A sum of squares for the Majorana–Hubbard model on a tree of eight sites

The γᵢ are Hermitian, with γᵢγⱼ + γⱼγᵢ = 2δᵢⱼ, and act on 16 states, of both fermion parities. A string is a Hermitian product such as iγ₁γ₂, and squares to 1. Enclose the lowest eigenvalue E₀ of
  (a) H = 3iγ₁γ₂ + 3iγ₂γ₃ + 3iγ₂γ₄ + 3iγ₄γ₅ + 3iγ₅γ₆ + 3iγ₆γ₇ + 3iγ₇γ₈ − 2γ₁γ₂γ₄γ₅
  (b) H = 3iγ₁γ₂ + 3iγ₂γ₃ − 2iγ₂γ₄ + 3iγ₄γ₅ − 2iγ₅γ₆ − 2iγ₆γ₇ + 3iγ₇γ₈ + 3γ₄γ₅γ₆γ₇

Bounds are rounded outwards (lower ones down, upper ones up). Unless stated otherwise, percentages come from the rounded numbers as printed.

(a) Giving each term its own lowest eigenvalue, E₀ ≥ −23. The aim is to write the energy as a constant plus squares A†A, whose means cannot be negative. Take
  A₁ = 6 + 4iγ₁γ₂ + 6iγ₂γ₄ + 2iγ₄γ₅ − 3γ₁γ₃ − 4γ₃γ₄
    A₁†A₁ = 117 + 48iγ₁γ₂ + 72iγ₂γ₄ + 24iγ₄γ₅ − 16γ₁γ₂γ₄γ₅ + 72iγ₂γ₃ + 16iγ₃γ₅
  A₂ = 8γ₅ + 2iγ₃ − 6iγ₄ + 6iγ₆ + 3iγ₈ + 4γ₁γ₂γ₄
    A₂†A₂ = 165 − 32iγ₃γ₅ + 96iγ₄γ₅ + 96iγ₅γ₆ + 48iγ₅γ₈ − 64γ₁γ₂γ₄γ₅ + 48iγ₁γ₂
  A₃ = 2γ₆ − 2γ₈ − iγ₅ + 3iγ₇
    A₃†A₃ = 18 + 4iγ₅γ₆ + 12iγ₆γ₇ − 4iγ₅γ₈ + 12iγ₇γ₈
Let W = 2A₁†A₁ + A₂†A₂ + 12A₃†A₃, and compare it with the energy term by term:
operator | coefficient in W | in 48H
iγ₁γ₂ | 2·48 + 48 = 144 | 144
iγ₂γ₃ | 2·72 = 144 | 144
iγ₂γ₄ | 2·72 = 144 | 144
iγ₄γ₅ | 2·24 + 96 = 144 | 144
iγ₅γ₆ | 96 + 12·4 = 144 | 144
iγ₆γ₇ | 12·12 = 144 | 144
iγ₇γ₈ | 12·12 = 144 | 144
γ₁γ₂γ₄γ₅ | 2·(−16) − 64 = −96 | −96
iγ₃γ₅ | 2·16 − 32 = 0 | 0
iγ₅γ₈ | 48 + 12·(−4) = 0 | 0
1 | 2·117 + 165 + 12·18 = 615 | 0
So 48H = W − 615. As ⟨W⟩ ≥ 0, E₀ ≥ −205/16 = −12.8125.

For an upper bound, start from the uniform mixture with iγ₂γ₄ = iγ₅γ₆ = iγ₇γ₈ = −1. With c = cos θ and s = sin θ, U = exp(iθG/2) has U†PU = cP + i·sPG if P anticommutes with G. Apply U in turn for
  G = iγ₃γ₄, c₁ = 21/29, s₁ = −20/29
  G = iγ₁γ₄, c₂ = 21/29, s₂ = 20/29
  G = iγ₆γ₈, c₃ = 15/17, s₃ = 8/17
  G = iγ₄γ₆, c₄ = 24/25, s₄ = 7/25
Only products of the fixed strings have nonzero means in the starting state, so ⟨iγ₁γ₂⟩ = −c₁s₂ = −420/841, ⟨iγ₂γ₃⟩ = s₁ = −20/29, ⟨iγ₂γ₄⟩ = −c₁c₂c₄ = −10584/21025, ⟨iγ₄γ₅⟩ = −c₃s₄ = −21/85, ⟨iγ₅γ₆⟩ = −c₃c₄ = −72/85, ⟨iγ₆γ₇⟩ = −s₃c₄ = −192/425, ⟨iγ₇γ₈⟩ = −c₃ = −15/17, ⟨γ₁γ₂γ₄γ₅⟩ = −c₁s₂c₃s₄ = −1764/14297. This gives ⟨H⟩ = 3·(−420/841) + 3·(−20/29) + 3·(−10584/21025) + 3·(−21/85) + 3·(−72/85) + 3·(−192/425) + 3·(−15/17) − 2·(−1764/14297) ≤ −12.1153.

Hence −12.8125 ≤ E₀ ≤ −12.1153, a gap of 5.8% of the trial energy's depth below the spectrum's mean (at 0). Numerically (uncertified) E₀ ≈ −12.5952, so the upper bound has 69% of the slack. Of the unrounded lower bound's slack in the ground state, in shares rounded to add up, the squares in turn hold 18%, 66%, 16%.

(b) Term by term, E₀ ≥ −21. Take
  A₁ = 6 + 8iγ₄γ₅ − 2iγ₆γ₇ + 3γ₄γ₅γ₆γ₇ + 5γ₄γ₆
    A₁†A₁ = 138 + 108iγ₄γ₅ − 72iγ₆γ₇ + 68γ₄γ₅γ₆γ₇ − 80iγ₅γ₆ + 20iγ₄γ₇
  A₂ = 4 − 9iγ₂γ₄ − 6γ₁γ₄ + 6γ₃γ₄
    A₂†A₂ = 169 − 72iγ₂γ₄ + 108iγ₁γ₂ + 108iγ₂γ₃
  A₃ = 5γ₇ + iγ₄ + 5iγ₈ − 2γ₄γ₅γ₆
    A₃†A₃ = 55 − 10iγ₄γ₇ + 50iγ₇γ₈ + 20γ₄γ₅γ₆γ₇ + 4iγ₅γ₆
Let W = A₁†A₁ + A₂†A₂ + 2A₃†A₃:
operator | in W | in 36H
iγ₁γ₂ | 108 | 108
iγ₂γ₃ | 108 | 108
iγ₂γ₄ | −72 | −72
iγ₄γ₅ | 108 | 108
iγ₅γ₆ | −80 + 2·4 = −72 | −72
iγ₆γ₇ | −72 | −72
iγ₇γ₈ | 2·50 = 100 | 108
γ₄γ₅γ₆γ₇ | 68 + 2·20 = 108 | 108
iγ₄γ₇ | 20 + 2·(−10) = 0 | 0
1 | 138 + 169 + 2·55 = 417 | 0
So 36H = W − 417 + 8iγ₇γ₈. As ⟨W⟩ ≥ 0 and no string's mean exceeds 1 in size, E₀ ≥ (−417 − 8)/36 = −425/36 ≥ −11.8056.

For an upper bound, start from the uniform mixture with iγ₁γ₂ = iγ₄γ₅ = iγ₇γ₈ = −1. Apply U in turn for
  G = iγ₁γ₃, c₁ = 21/29, s₁ = −20/29
  G = iγ₄γ₆, c₂ = 4/5, s₂ = 3/5
  G = γ₄γ₅γ₆γ₈, c₃ = 12/13, s₃ = 5/13
  G = iγ₁γ₄, c₄ = 24/25, s₄ = 7/25
Then ⟨iγ₁γ₂⟩ = −c₁c₄ = −504/725, ⟨iγ₂γ₃⟩ = s₁ = −20/29, ⟨iγ₂γ₄⟩ = c₁s₄ = 147/725, ⟨iγ₄γ₅⟩ = −c₂c₄ = −96/125, ⟨iγ₅γ₆⟩ = s₂ = 3/5, ⟨iγ₆γ₇⟩ = −c₂s₃ = −4/13, ⟨iγ₇γ₈⟩ = −c₃ = −12/13, ⟨γ₄γ₅γ₆γ₇⟩ = −s₃c₄ = −24/65. This gives ⟨H⟩ = 3·(−504/725) + 3·(−20/29) − 2·(147/725) + 3·(−96/125) − 2·(3/5) − 2·(−4/13) + 3·(−12/13) + 3·(−24/65) ≤ −11.3255.

Hence −11.8056 ≤ E₀ ≤ −11.3255, a gap of 4.2% of the trial energy's depth below the spectrum's mean (at 0). Numerically E₀ ≈ −11.5895, so the upper bound has 55% of the slack. The squares hold 27%, 35%, 27%, and the leftover terms 11%.